A wire with two sharp bends

A hard-walled strip of width 1 has mitred corners. Its centre line comes from infinity, turns 90° left at A, runs 1, turns 60° right at B, and goes on for ever. Bound the eigenvalues λₙ of −∇² below the continuum's edge π².

Bounds are rounded outwards (lower ones down, upper ones up). Gaps and binding energies come from the printed numbers.

Let the two leads start 1/4 beyond the first and last inner corners. Cut each lead off. A hard wall at the cut raises the levels. A Robin wall with the coefficient κ = √(t − ε), where t is that lead's threshold, can only lower any level that lies below the energy ε. With ε at the edge, finite elements (Lehmann–Goerisch from below, Ritz from above) bracket the count:

lead kept, in widths | Robin levels ≥ | hard levels ≤ | count | time
0 | 8.360, 11.53 | 10.66 | 0 to 1 | 0.3 s
1/2 | 8.737, 10.67 | 9.392, 13.38 | 1 | 0.4 s
3/2 | 8.930, 10.19 | 9.020, 11.20 | 1 | 0.5 s

Putting ε at the level gives the lower bound below, and trial tails that decay at the rate κ give the upper one. Binding is the edge minus the upper bound.

n | κ | lower | upper | binding/edge | gap/binding
1 | 0.9467 | 8.97195 | 8.97269 | 9.09% | 0.083%

So exactly one level lies below the edge. By the same method, a lone bend has its lowest level in [9.7195, 9.7199] at 60° and [9.1690, 9.1702] at 90°. So by the upper bounds λ₁ binds 1.28 times as strongly as the sharpest bend alone. The table gives the trial probabilities (uncertified).

n | AB | both ends
1 | 40.7% | 59.3%